# Onsager's bound, improved by the squares of the random-phase approximation: one Ca–C σ bond and two empty orbitals of the molecule [CH2]=[Ca]

The molecule CH₂Ca (SMILES [CH2]=[Ca]). Bond lengths in Å: C–Ca 2.22. We keep 2 electrons in 4 localized RHF/def2-SVP orbitals, and freeze the other 26. Filled in the mean field: 1 = σ(C–Ca). Empty: 2 = σ*(C–Ca), 3 = p(Ca), 4 = p′(Ca).

H = Σ h_pq E_pq + ½ Σ (pq|rs) (E_pq E_rs − δ_qr E_ps), where E_pq = a†_p↑ a_q↑ + a†_p↓ a_q↓. It is defined by these rounded integrals, in millihartree, with h_pq = h_qp and (pq|rs) = (qp|rs) = (rs|pq). Any others are zero.
h11 = −488, h22 = −373, h33 = −282, h44 = −201, h12 = −56, h13 = 15, h14 = −12, h23 = 20, h24 = −39, h34 = −6
(11|11) = 269, (11|22) = 286, (11|33) = 214, (11|44) = 221, (22|22) = 352, (22|33) = 198, (22|44) = 221, (33|33) = 239, (33|44) = 209, (44|44) = 227
(12|12) = 99, (13|13) = 33, (14|14) = 23, (23|23) = 20, (24|24) = 18, (34|34) = 18
(11|12) = 56, (11|13) = −15, (11|14) = 12, (11|23) = 6, (11|24) = −5, (11|34) = −1, (22|12) = 113, (22|13) = −14, (22|14) = 14, (22|23) = 9, (22|24) = −12, (22|34) = 8, (33|12) = −14, (33|13) = 5, (33|14) = 2, (33|23) = −5, (33|24) = 3, (33|34) = 3, (44|12) = 10, (44|13) = 4, (44|23) = −5, (44|24) = 3, (44|34) = 7
(12|13) = −5, (12|14) = 17, (12|23) = 1, (12|24) = −18, (12|34) = 7, (13|14) = −8, (13|23) = −23, (13|24) = 2, (13|34) = 5, (14|23) = 3, (14|24) = −15, (14|34) = 6, (23|24) = 2, (23|34) = −4, (24|34) = −6

Proved bounds are rounded outwards, the gaps between them come from the printed numbers, and a number after “at most” is rounded up. Means, estimates and other approximate numbers below are rounded one at a time, so a list of them can miss its exact total in the last digit, and one that shows as zero may just be small. The bounds and gains that are used to compare choices come from unrounded coefficients, so a proof with rounded ones can differ from them. Choices that are combined are tuned again together, so their gains do not simply add.

The aim is to bound the lowest energy E of 2 electrons from below, by writing H as nonnegative operators plus a one-electron operator. Write E12 for E_pq with p = 1 and q = 2, n1 = E11, T12 = E12 + E21 and |A|² = A†A.

## The repulsion as a sum of squares

Measure the densities from their mean-field values: δn1 = n1 − 2, δn2 = n2, δn3 = n3 and δn4 = n4. Let X_pq be δn_p for p = q and T_pq for p < q, and W = ½ Σ (pq|rs) X_pq X_rs, summed over p ≤ q and r ≤ s. Then H − W = Σ h_pq E_pq + J − S. Here J is the mean field's Hartree potential less its Hartree energy, and S = ½ Σ (pr|rq) E_pq is the self-interaction:
J = −538 + 538 n1 + 572 n2 + 428 n3 + 442 n4 + 112 T12 − 30 T13 + 24 T14 + 12 T23 − 10 T24 − 2 T34
S = 212 n1 + 244.5 n2 + 155 n3 + 143 n4 + 65.5 T12 − 1.5 T13 − 0.5 T14 − 3.5 T23 + 2 T24 + 2 T34

Completing the square in each X in turn (a Cholesky factorization) writes W as a sum of squares of Hermitian operators, whose weights are all positive: δn1 135, δn2 24, δn3 25, δn4 15, T12 6.3, T13 9.5, T14 5.9, T23 1.1, T24 2.7, T34 4.4. Dropping W, as Onsager did, leaves
H ≥ −538 − 162 n1 − 45.5 n2 − 9 n3 + 98 n4 − 9.5 T12 − 13.5 T13 + 12.5 T14 + 35.5 T23 − 51 T24 − 10 T34
A one-electron operator is least when the lowest eigenvectors of its matrix are filled with two electrons each. Its eigenvalues, rounded down, are −163.9, −76.4, 2.9 and 118.7, so E ≥ −538 − 2·163.9 = −865.8. Here and below, weights and slacks are shown rounded, but the weights' signs and the bounds on the eigenvalues were checked in exact arithmetic.

## A trial state

H is small enough to diagonalize numerically, so we use the ground state and its energy to choose a short trial state, allowing up to seven configurations and 26 determinants in all. For an upper bound, mix these configurations, where |0↑0↓⟩ means a†_2↑ a†_4↓ acting on the vacuum, and so on:
φ1 = |2000⟩
φ2 = |0200⟩
φ3 = |0↑0↓⟩ − |0↓0↑⟩
φ4 = |↑↓00⟩ − |↓↑00⟩
φ5 = |0↑↓0⟩ − |0↓↑0⟩
φ6 = |0020⟩
φ7 = |0002⟩
The determinant |2000⟩ has the energy −2·488 + 269 = −707. By the Slater–Condon rules, the lower triangle of ⟨φi|H + 707|φj⟩ is
φ1: 0
φ2: 99, 313
φ3: 34, −102, 744
φ4: 0, 114, −32, 462
φ5: −10, 58, 8, 4, 540
φ6: 33, 20, −8, −46, 30, 382
φ7: 23, 18, −72, −30, −12, 18, 532
Take ψ = 50 φ1 − 16 φ2 − 4 φ3 + 3 φ4 + 2 φ5 − 3 φ6 − 2 φ7. Then ⟨ψ|H + 707|ψ⟩ = −108740 and ⟨ψ|ψ⟩ = 2827, so E ≤ −707 − 108740/2827 ≤ −745.4.

## Where the slack is

Dropping W treats every X as if it could stay at zero. But in |2000⟩ a transition density T_ia, from an orbital i to an emptier orbital a, has ⟨T_ia²⟩ = n_i − n_a, so the loss should be near ½ Σ (n_i − n_a)(ia|ia) = 99 + 33 + 23 = 155. The bounds are in fact about 120.4 apart, of which ⟨W⟩ in ψ is 96.6, and 23.7 is the one-electron operator's mean in ψ above its minimum. Rounding accounts for the remaining 0.1.

## Squares that nearly vanish on the ground state

The de-excitation E_ia gives zero on the mean-field state, so a square built around it wastes little. With a little T_ia added, w E_ia + c T_ia = (w + c) E_ia + c E_ai has the form of an annihilation operator of the random-phase approximation. For any C = Σ c_pq X_pq and w > 0,
|w E_ia + C|²/w = w E_ai E_ia + ½ (T_ia C + C T_ia) + C²/w + ½ [E_ai − E_ia, C].
The two middle terms come out of W. The commutator is a one-electron operator, by [E_pq, E_rs] = δ_qr E_ps − δ_ps E_rq. The first term has to be paid for by the gap between the two orbitals' levels, which are the coefficients of n_i and n_a in the bound on H above. The operator E_ai E_ia is at most 2, and vanishes if a is empty or i is full, so for any split w = u + v with u, v ≥ 0,
2u (2 − n_i) + 2v n_a − w E_ai E_ia ≥ 0.
Subtracting this from H raises level i by 2u and lowers level a by 2v. For an estimate take C = c T_ia alone. It uses up the term ½ K T_ia² of W, where K = (ia|ia), when c + c²/w = K/2, and its commutator c (n_a − n_i) then gains c for each electron that i has more than a. The levels meet when 2w + 2c reaches their gap Δ, which gives c = KΔ/(2K + 2Δ).

| excitation i → a | K | Δ | c | w | estimated gain |
| --- | --- | --- | --- | --- | --- |
| 1 → 2 | 99 | 116.5 | 27 | 31 | 54 |
| 1 → 3 | 33 | 153 | 13.6 | 63 | 27 |
| 1 → 4 | 23 | 260 | 10.6 | 119 | 21 |

Excitations that share an orbital have to share its distance from the Fermi level, so begin with the best set that share none, leaving out any that gains under a tenth as much as the largest. That is 1 → 2 alone, for an estimated gain of 54. Once T_ia² is used up, W can stay positive only if its other terms with T_ia go too. So each further X_pq enters C with about (ia|pq)/(1 + 2c/w), less whatever any other squares already take of that coupling. Since all the levels have to fit around one Fermi level, we take w and its split into u and v from a numerical optimization of every coefficient, and then tune them to suit this rule for C.

For 1 → 2 take u = 0 and v = 20:
40 n2 − 20 E21E12 ≥ 0
|20 E12 + C12|²/20 ≥ 0, with C12 = 22.4 T12 + 17 δn1 + 34 δn2 − 4 δn3 + 3 δn4 − 2 T13 + 5 T14 − 5 T24 + 2 T34
½ [E21 − E12, C12] = −22.4 n1 + 22.4 n2 − 8.5 T12 + 2.5 T14 − T23 + 2.5 T24

Subtract all these nonnegative operators from H. An exact Cholesky factorization confirms that what remains of W is still a sum of squares. Its terms in the T_ia² are roughly
2.0 T12² + 16 T13² + 10 T14²
Dropping it leaves
H ≥ −538 − 139.6 n1 − 107.9 n2 − 9 n3 + 98 n4 − T12 − 13.5 T13 + 10 T14 + 36.5 T23 − 53.5 T24 − 10 T34
Its eigenvalues, rounded down, are −142.8, −128.4, −1.9 and 114.4, so E ≥ −538 − 2·142.8 = −823.6.

The lower bound is at most 78.2 below the upper bound. Evaluating each nonnegative part in ψ shows where that slack lies.

| part | slack |
| --- | --- |
| the bound on E21E12 | 3.9 |
| the square for 1 → 2 | 12.2 |
| what remains of W | 52.4 |
| the one-electron part | 9.6 |
| rounding of the total and of the rows above | 0.1 |

## What to add next

- A square for another excitation takes its exchange integral out of W, but competes for the same gaps.
- The bound on E_ai E_ia is loose when both electrons have moved from i to a. Squares of pair operators can put that slack to use. A plain square leaves a loss of K − 2c = K²/(K + Δ), which is roughly twice the pair's true correlation energy, so they should win back about half of that.
- Any sum q of the δn is an integer, so q(q + 1) ≥ 0 and q(q − 1) ≥ 0. Subtracting a multiple of the first spends some of W to lower those orbitals' levels, and of the second to raise them, which can leave more room for u and v.
- A leftover term in T_ia lets the one-electron part mix i and a without paying any repulsion. Centring the squares on another density adds that density's potential, which can cancel the term.

With every coefficient optimized numerically, the inequalities used so far would give about −821.8. The table has a selection of candidates. The last column is how much each candidate would add to that, optimized in the same way (computed, not proved).

| candidate | evidence | gain |
| --- | --- | --- |
| a square for 1 → 3 | what remains of W's T13² term is 26 in ψ, and level 3 is now 131 above level 1 | 21.8 |
| a square for 1 → 4 | what remains of W's T14² term is 17 in ψ, and level 4 is now 238 above level 1 | 18.8 |
| pair squares for 1 → 2 | ½ K²/(K + Δ) ≈ 22.7 | 5.5 |
| a downward shift of levels 1 and 2 | now at −140 and −108 | 0.4 |
| an upward shift of levels 1 and 2 | now at −140 and −108 | 0.0 |
| new centres | T13 has the coefficient −14, and level 3 is now 131 above level 1 | 8.2 |

Go through the best candidates in order of gain, keeping each that still adds enough to those already kept, up to three now and two more in a second and last round. What counts as enough is set afresh in each round, from its best gain and the distance to the upper bound. Take a square for 1 → 3, a square for 1 → 4 and new centres, for a bound of about −783.8.

After that the others would add: pair squares for 1 → 2, 6.6; a downward shift of levels 1 and 2, 0.7; an upward shift of levels 1 and 2, 0.0.

Take pair squares for 1 → 2 as well, for a bound of about −777.2.

## The improved proof

Start again from Onsager's form of H, with new weights and with operators D in place of the C. The weights are found as before, and the D follow the same rule as the C. With that rule and the rounding, the proof can fall short of the optimized bound.

With the pair operator P_p = a_p↓ a_p↑, the bound on E_ai E_ia still holds after subtracting 2u |P_i†|² + 2v |P_a|². Put in their place 2u |P_i† + t P_a†|² + 2v |P_a + t P_i|², which nearly vanish if −t is near the amplitude for moving the pair from i to a. Since 2 (P_a†P_i + P_i†P_a) = T_ia² − 2 E_ai E_ia + n_a − n_i, 2|P_i|² ≤ n_i and 2|P_a†|² ≤ 2 − n_a, that gives
2u (2 − n_i) + 2v n_a + ½ s (T_ia² + n_a − n_i) + u t² (2 − n_a) + v t² n_i − w E_ai E_ia ≥ 0,
where s = 2 (u + v) t and w = u + v + s. We round u t² and v t² up.

For 1 → 2 take u = 0, v = 12 and s = 11, so that t ≈ 0.46:
−2.9 n1 + 29.5 n2 + 5.5 T12² − 23 E21E12 ≥ 0
|23 E12 + D12|²/23 ≥ 0, with D12 = 21.9 T12 + 19 δn1 + 38 δn2 − 5 δn3 + 4 δn4 − 0.9 T13 + 3.4 T14 − 5 T24 + 2 T34
½ [E21 − E12, D12] = −21.9 n1 + 21.9 n2 − 9.5 T12 + 2.5 T14 − 0.45 T23 + 1.7 T24

For 1 → 3 take u = 0 and v = 20:
40 n3 − 20 E31E13 ≥ 0
|20 E13 + D13|²/20 ≥ 0, with D13 = 10.5 T13 − 6 δn1 − 5 δn2 + 2 δn3 + 2 δn4 − 0.8 T12 − 1.8 T14 − 11 T23 + 3 T34
½ [E31 − E13, D13] = −10.5 n1 + 10.5 n3 + 5.5 T12 − 4 T13 − 1.5 T14 − 0.4 T23 − 0.9 T34

For 1 → 4 take u = 0 and v = 29:
58 n4 − 29 E41E14 ≥ 0
|29 E14 + D14|²/29 ≥ 0, with D14 = 8.3 T14 + 3 δn1 + δn2 + 2 δn3 + 4.3 T12 − 2.6 T13 + T23 − 8 T24 + 4 T34
½ [E41 − E14, D14] = −8.3 n1 + 8.3 n4 + 4 T12 − 2 T13 + 1.5 T14 + 2.15 T24 − 1.3 T34

To recentre, replace each X by X − x in the D and in what remains of W, and each E_ia in its square by E_ia − x_ia/2. These squares stay nonnegative, and the commutators don't change. The x are tuned numerically along with the weights, and x_ia tends to have the opposite sign to the leftover coefficient of T_ia:
−0.48 for δn1, 0.36 for δn2, 0.08 for δn3, 0.04 for δn4, 0.02 for T12, −0.06 for T13, −0.04 for T14, −0.36 for T23, 0.24 for T24, −0.12 for T34
The old squares minus the new ones is linear in the X, and joins the one-electron part. It is Σ (pq|rs) x_pq (X_rs − ½ x_rs) + ½ Σ (w − 2s) x_ia (T_ia − ½ x_ia). That comes to
0.5283 − 1.9 n1 + 9.58 n2 − 2.46 n3 + 0.92 n4 + 9.17 T12 + 8.52 T13 − 6.64 T14 − 5.2 T23 + 2.88 T24 + 1.32 T34

Subtract all these nonnegative operators from H. An exact Cholesky factorization confirms that what remains of W is still a sum of squares. Its terms in the T_ia² are roughly
0.58 T12² + 0.22 T13² + 0.16 T14²
Dropping it leaves
H ≥ −537.4717 − 120.3 n1 − 87.32 n2 − 61.96 n3 + 32.62 n4 − 0.33 T12 + 1.02 T13 + 3.36 T14 + 31.15 T23 − 51.97 T24 − 6.48 T34
Its eigenvalues, rounded down, are −120.5, −119.6, −51.6 and 54.6, so E ≥ −537.4717 − 2·120.5 = −778.4717.

The lower bound is at most 33.1 below the upper bound. Evaluating each nonnegative part in ψ shows where that slack lies.

| part | slack |
| --- | --- |
| the bound on E21E12 | 0.7 |
| the square for 1 → 2 | 8.5 |
| the bound on E31E13 | 0.2 |
| the square for 1 → 3 | 8.8 |
| the bound on E41E14 | 0.4 |
| the square for 1 → 4 | 4.2 |
| what remains of W | 7.5 |
| the one-electron part | 2.8 |

## Result

So, rounding outwards, −778.5 ≤ E ≤ −745.4 is proved for this Hamiltonian. The window is 33.1 millihartree wide, against the 38.4 by which the upper bound lies below the mean-field determinant. Diagonalizing in floating point gives E ≈ −747.0, which isn't part of the proof.

# The same method for one Na–Be σ bond and four empty orbitals of the molecule [BeH][Na]

The molecule BeHNa (SMILES [BeH][Na]). It lies along z. Bond lengths in Å: Be–Na 2.41. We keep 2 electrons in 6 localized RHF/cc-pVDZ orbitals, and freeze the other 14. Filled in the mean field: 1 = σ(Be–Na). Empty: 2 = sp(Na), 3 = px(Na), 4 = py(Na), 5 = px(Be), 6 = σ*(Be–Na). The exchange integrals (pq|pq) listed below are rounded up, to keep the repulsion positive.

H = Σ h_pq E_pq + ½ Σ (pq|rs) (E_pq E_rs − δ_qr E_ps), where E_pq = a†_p↑ a_q↑ + a†_p↓ a_q↓. It is defined by these rounded integrals, in units of 5 millihartree, with h_pq = h_qp and (pq|rs) = (qp|rs) = (rs|pq). Any others are zero.
h11 = −117, h22 = −52, h33 = −54, h44 = −54, h55 = −78, h66 = −59, h12 = 5, h16 = −14, h26 = 13, h35 = −10
(11|11) = 66, (11|22) = 31, (11|33) = 34, (11|44) = 34, (11|55) = 60, (11|66) = 53, (22|22) = 40, (22|33) = 31, (22|44) = 31, (22|55) = 25, (22|66) = 29, (33|33) = 34, (33|44) = 30, (33|55) = 29, (33|66) = 32, (44|44) = 34, (44|55) = 28, (44|66) = 32, (55|55) = 76, (55|66) = 50, (66|66) = 46
(12|12) = 3, (13|13) = 3, (14|14) = 3, (15|15) = 9, (16|16) = 12, (23|23) = 3, (24|24) = 3, (25|25) = 1, (26|26) = 2, (34|34) = 3, (35|35) = 1, (36|36) = 5, (46|46) = 5, (56|56) = 4
(11|12) = −5, (11|16) = 14, (11|26) = −4, (11|35) = 1, (22|12) = 3, (22|16) = −2, (22|26) = −3, (33|12) = 1, (33|16) = −1, (33|26) = −3, (44|12) = 1, (44|16) = −1, (44|26) = −3, (55|12) = −6, (55|16) = 17, (55|26) = −2, (66|12) = −3, (66|16) = 11, (66|26) = −3
(12|16) = −3, (12|26) = −1, (13|15) = 2, (13|23) = 1, (13|25) = −1, (13|36) = −3, (14|24) = 1, (14|46) = −3, (15|25) = −2, (15|36) = −2, (15|56) = 4, (23|36) = −2, (24|46) = −2, (25|36) = 1, (25|56) = −1

The aim is to bound the lowest energy E of 2 electrons from below, by writing H as nonnegative operators plus a one-electron operator.

## The repulsion as a sum of squares

Measure the densities from their mean-field values: δn1 = n1 − 2, δn2 = n2, δn3 = n3, δn4 = n4, δn5 = n5 and δn6 = n6. Then H − W = Σ h_pq E_pq + J − S.
J = −132 + 132 n1 + 62 n2 + 68 n3 + 68 n4 + 120 n5 + 106 n6 − 10 T12 + 28 T16 − 8 T26 + 2 T35
S = 48 n1 + 26 n2 + 24.5 n3 + 24 n4 + 45.5 n5 + 37 n6 − T12 + 11 T16 − 7 T26 + T35

Completing the square in each X in turn (a Cholesky factorization) writes W as a sum of squares of Hermitian operators, whose weights are all positive: δn1 33, δn2 13, δn3 3.8, δn4 2.9, δn5 10, δn6 0.77, T12 0.72, T13 1.5, T14 1.5, T15 3.8, T16 0.61, T23 1.3, T24 1.3, T25 0.21, T26 0.38, T34 1.5, T35 0.22, T36 0.80, T46 0.81, T56 0.79. Dropping W, as Onsager did, leaves
H ≥ −132 − 33 n1 − 16 n2 − 10.5 n3 − 10 n4 − 3.5 n5 + 10 n6 − 4 T12 + 3 T16 + 12 T26 − 9 T35
Its eigenvalues, rounded down, are −34.7, −19.04, −16.66, −10, 2.65 and 14.72, so E ≥ −132 − 2·34.7 = −201.4.

## A trial state

H is small enough to diagonalize numerically, so we use the ground state and its energy to choose a short trial state, allowing up to seven configurations and 26 determinants in all. For an upper bound, mix these configurations, where |0↑000↓⟩ means a†_2↑ a†_6↓ acting on the vacuum, and so on:
φ1 = |200000⟩
φ2 = |000002⟩
φ3 = |000020⟩
φ4 = |0↑000↓⟩ − |0↓000↑⟩
φ5 = |00↑0↓0⟩ − |00↓0↑0⟩
φ6 = |020000⟩
φ7 = |002000⟩
The determinant |200000⟩ has the energy −2·117 + 66 = −168. By the Slater–Condon rules, the lower triangle of ⟨φi|H + 168|φj⟩ is
φ1: 0
φ2: 12, 96
φ3: 9, 4, 88
φ4: −6, 20, −2, 176
φ5: 4, 0, −20, 2, 132
φ6: 3, 2, 1, 20, 0, 104
φ7: 3, 5, 1, −4, −20, 3, 94
Take ψ = 100 φ1 − 12 φ2 − 10 φ3 + 5 φ4 − 5 φ5 − 3 φ6 − 3 φ7. Then ⟨ψ|H + 168|ψ⟩ = −32036 and ⟨ψ|ψ⟩ = 10362, so E ≤ −168 − 32036/10362 ≤ −171.09.

## Where the slack is

Dropping W treats every X as if it could stay at zero. But in |200000⟩ a transition density T_ia, from an orbital i to an emptier orbital a, has ⟨T_ia²⟩ = n_i − n_a, so the loss should be near ½ Σ (n_i − n_a)(ia|ia) = 3 + 3 + 3 + 9 + 12 = 30. The bounds are in fact about 30.31 apart, of which ⟨W⟩ in ψ is 25.11, and 5.20 is the one-electron operator's mean in ψ above its minimum.

## Squares that nearly vanish on the ground state

| excitation i → a | K | Δ | c | w | estimated gain |
| --- | --- | --- | --- | --- | --- |
| 1 → 2 | 3 | 17 | 1.3 | 7.2 | 2.6 |
| 1 → 3 | 3 | 22.5 | 1.32 | 9.9 | 2.6 |
| 1 → 4 | 3 | 23 | 1.33 | 10.2 | 2.7 |
| 1 → 5 | 9 | 29.5 | 3.45 | 11.3 | 6.9 |
| 1 → 6 | 12 | 43 | 4.7 | 16.8 | 9.4 |

Excitations that share an orbital have to share its distance from the Fermi level, so begin with the best set that share none, leaving out any that gains under a tenth as much as the largest. That is 1 → 6 alone, for an estimated gain of 9.4. Once T_ia² is used up, W can stay positive only if its other terms with T_ia go too. So each further X_pq enters C with about (ia|pq)/(1 + 2c/w), less whatever any other squares already take of that coupling.

For 1 → 6 take u = 0 and v = 5.3:
10.6 n6 − 5.3 E61E16 ≥ 0
|5.3 E16 + C16|²/5.3 ≥ 0, with C16 = 3.57 T16 + 6 δn1 − 0.9 δn2 − 0.4 δn3 − 0.4 δn4 + 7.2 δn5 + 4.7 δn6 − 1.3 T12
½ [E61 − E16, C16] = −3.57 n1 + 3.57 n6 + 0.65 T16 − 0.65 T26

Subtract all these nonnegative operators from H. An exact Cholesky factorization confirms that what remains of W is still a sum of squares. Its terms in the T_ia² are roughly
1.2 T12² + 1.5 T13² + 1.5 T14² + 4.5 T15² + 0.025 T16²
Dropping it leaves
H ≥ −132 − 29.43 n1 − 16 n2 − 10.5 n3 − 10 n4 − 3.5 n5 − 4.17 n6 − 4 T12 + 2.35 T16 + 12.65 T26 − 9 T35
Its eigenvalues, rounded down, are −32.11, −21.38, −16.66, −10, 2.65 and 3.88, so E ≥ −132 − 2·32.11 = −196.22.

The lower bound is at most 25.13 below the upper bound.

| part | slack |
| --- | --- |
| the bound on E61E16 | 0.17 |
| the square for 1 → 6 | 2.58 |
| what remains of W | 15.94 |
| the one-electron part | 6.43 |
| rounding of the total and of the rows above | 0.01 |

## What to add next

With every coefficient optimized numerically, the inequalities used so far would give about −196.03. The table has a selection of candidates. The last column is how much each candidate would add to that, optimized in the same way (computed, not proved).

| candidate | evidence | gain |
| --- | --- | --- |
| a square for 1 → 2 | what remains of W's T12² term is 2.2 in ψ, and level 2 is now 13.4 above level 1 | 2.84 |
| a square for 1 → 3 | what remains of W's T13² term is 2.7 in ψ, and level 3 is now 18.9 above level 1 | 4.13 |
| a square for 1 → 4 | what remains of W's T14² term is 2.9 in ψ, and level 4 is now 19.4 above level 1 | 4.33 |
| a square for 1 → 5 | what remains of W's T15² term is 7.1 in ψ, and level 5 is now 25.9 above level 1 | 3.05 |
| pair squares for 1 → 6 | ½ K²/(K + Δ) ≈ 1.31 | 1.07 |
| a downward shift of levels 1 and 6 | now at −29.4 and −4.2 | 0.32 |
| an upward shift of level 2 | now at −16.0 | 0.93 |
| new centres | T12 has the coefficient −4.0, and level 2 is now 13.4 above level 1 | 5.95 |

Take new centres, a square for 1 → 4 and a square for 1 → 3, for a bound of about −184.88.

After that the others would add: a square for 1 → 2, 1.43; a square for 1 → 5, 4.76; pair squares for 1 → 6, 1.00; a downward shift of levels 1 and 6, 0.10; an upward shift of level 2, 0.14.

Take a square for 1 → 5 and a square for 1 → 2 as well, for a bound of about −178.80.

## The improved proof

Start again from Onsager's form of H, with new weights and with operators D in place of the C.

For 1 → 6 take u = 0 and v = 8.2:
16.4 n6 − 8.2 E61E16 ≥ 0
|8.2 E16 + D16|²/8.2 ≥ 0, with D16 = 4 T16 + 6.9 δn1 − 0.8 δn2 − 0.4 δn3 − 0.4 δn4 + 8.3 δn5 + 5.5 δn6 − 1.27 T12 − 0.1 T26
½ [E61 − E16, D16] = −4 n1 + 4 n6 + 0.05 T12 + 0.7 T16 − 0.635 T26

For 1 → 4 take u = 0 and v = 8.8:
17.6 n4 − 8.8 E41E14 ≥ 0
|8.8 E14 + D14|²/8.8 ≥ 0, with D14 = 1.3 T14 + 0.8 T24 − 2.3 T46
½ [E41 − E14, D14] = −1.3 n1 + 1.3 n4 − 0.4 T12 + 1.15 T16

For 1 → 3 take u = 0 and v = 2.6:
5.2 n3 − 2.6 E31E13 ≥ 0
|2.6 E13 + D13|²/2.6 ≥ 0, with D13 = 1.01 T13 + 0.33 T15 + 0.6 T23 − 0.4 T25 − 1.6 T36 − 0.3 T56
½ [E31 − E13, D13] = −1.01 n1 + 1.01 n3 − 0.3 T12 + 0.8 T16 + 0.165 T35

For 1 → 5 take u = 0 and v = 5.5:
11 n5 − 5.5 E51E15 ≥ 0
|5.5 E15 + D15|²/5.5 ≥ 0, with D15 = 2.9 T15 + 0.69 T13 − 0.1 T23 − 0.9 T25 − 0.8 T36 + 2 T56
½ [E51 − E15, D15] = −2.9 n1 + 2.9 n5 + 0.45 T12 − T16 + 0.345 T35

For 1 → 2 take u = 0 and v = 1.5:
3 n2 − 1.5 E21E12 ≥ 0
|1.5 E12 + D12|²/1.5 ≥ 0, with D12 = 0.83 T12 − 1.4 δn1 + 1.3 δn2 + 0.4 δn3 + 0.4 δn4 − 1.6 δn5 − 0.6 δn6 − 0.23 T16 − 0.5 T26
½ [E21 − E12, D12] = −0.83 n1 + 0.83 n2 − 1.35 T12 + 0.25 T16 − 0.115 T26

To recentre, replace each X by X − x in the D and in what remains of W, and each E_ia in its square by E_ia − x_ia/2. The x are tuned numerically along with the weights, and x_ia tends to have the opposite sign to the leftover coefficient of T_ia:
−0.38 for δn1, 0.12 for δn2, 0.06 for δn3, 0.02 for δn4, 0.1 for δn5, 0.08 for δn6, 0.08 for T12, 0.08 for T16, −0.18 for T26, 0.16 for T35
The old squares minus the new ones is linear in the X, and joins the one-electron part. It is Σ (pq|rs) x_pq (X_rs − ½ x_rs) + ½ Σ w x_ia (T_ia − ½ x_ia). That comes to
12.71128 − 6.8 n1 + 0.94 n2 − 0.56 n3 − 0.82 n4 − 4.66 n5 − 4.24 n6 + 1.74 T12 − 2.012 T16 + 0.04 T26 − 0.22 T35

Subtract all these nonnegative operators from H. An exact Cholesky factorization confirms that what remains of W is still a sum of squares. Its terms in the T_ia² are roughly
0.014 T12² + 0.011 T13² + 0.0080 T14² + 0.029 T15² + 0.014 T16²
Dropping it leaves
H ≥ −119.28872 − 29.76 n1 − 18.89 n2 − 17.27 n3 − 29.72 n4 − 22.06 n5 − 14.64 n6 − 0.71 T12 − 0.912 T16 + 12.79 T26 − 9.73 T35
Its eigenvalues, rounded down, are −29.84, −29.72, −29.71, −29.69, −9.65 and −3.75, so E ≥ −119.28872 − 2·29.84 = −178.96872.

The lower bound is at most 7.88 below the upper bound.

| part | slack |
| --- | --- |
| the bound on E61E16 | 0.27 |
| the square for 1 → 6 | 1.74 |
| the bound on E41E14 | 0.00 |
| the square for 1 → 4 | 0.40 |
| the bound on E31E13 | 0.02 |
| the square for 1 → 3 | 0.67 |
| the bound on E51E15 | 0.13 |
| the square for 1 → 5 | 1.55 |
| the bound on E21E12 | 0.01 |
| the square for 1 → 2 | 1.17 |
| what remains of W | 1.54 |
| the one-electron part | 0.38 |

## Result

So, rounding outwards, −178.97 ≤ E ≤ −171.09 is proved for this Hamiltonian. The window is 7.88 wide (about 39 millihartree), against the 3.09 by which the upper bound lies below the mean-field determinant. Diagonalizing in floating point gives E ≈ −171.19, which isn't part of the proof.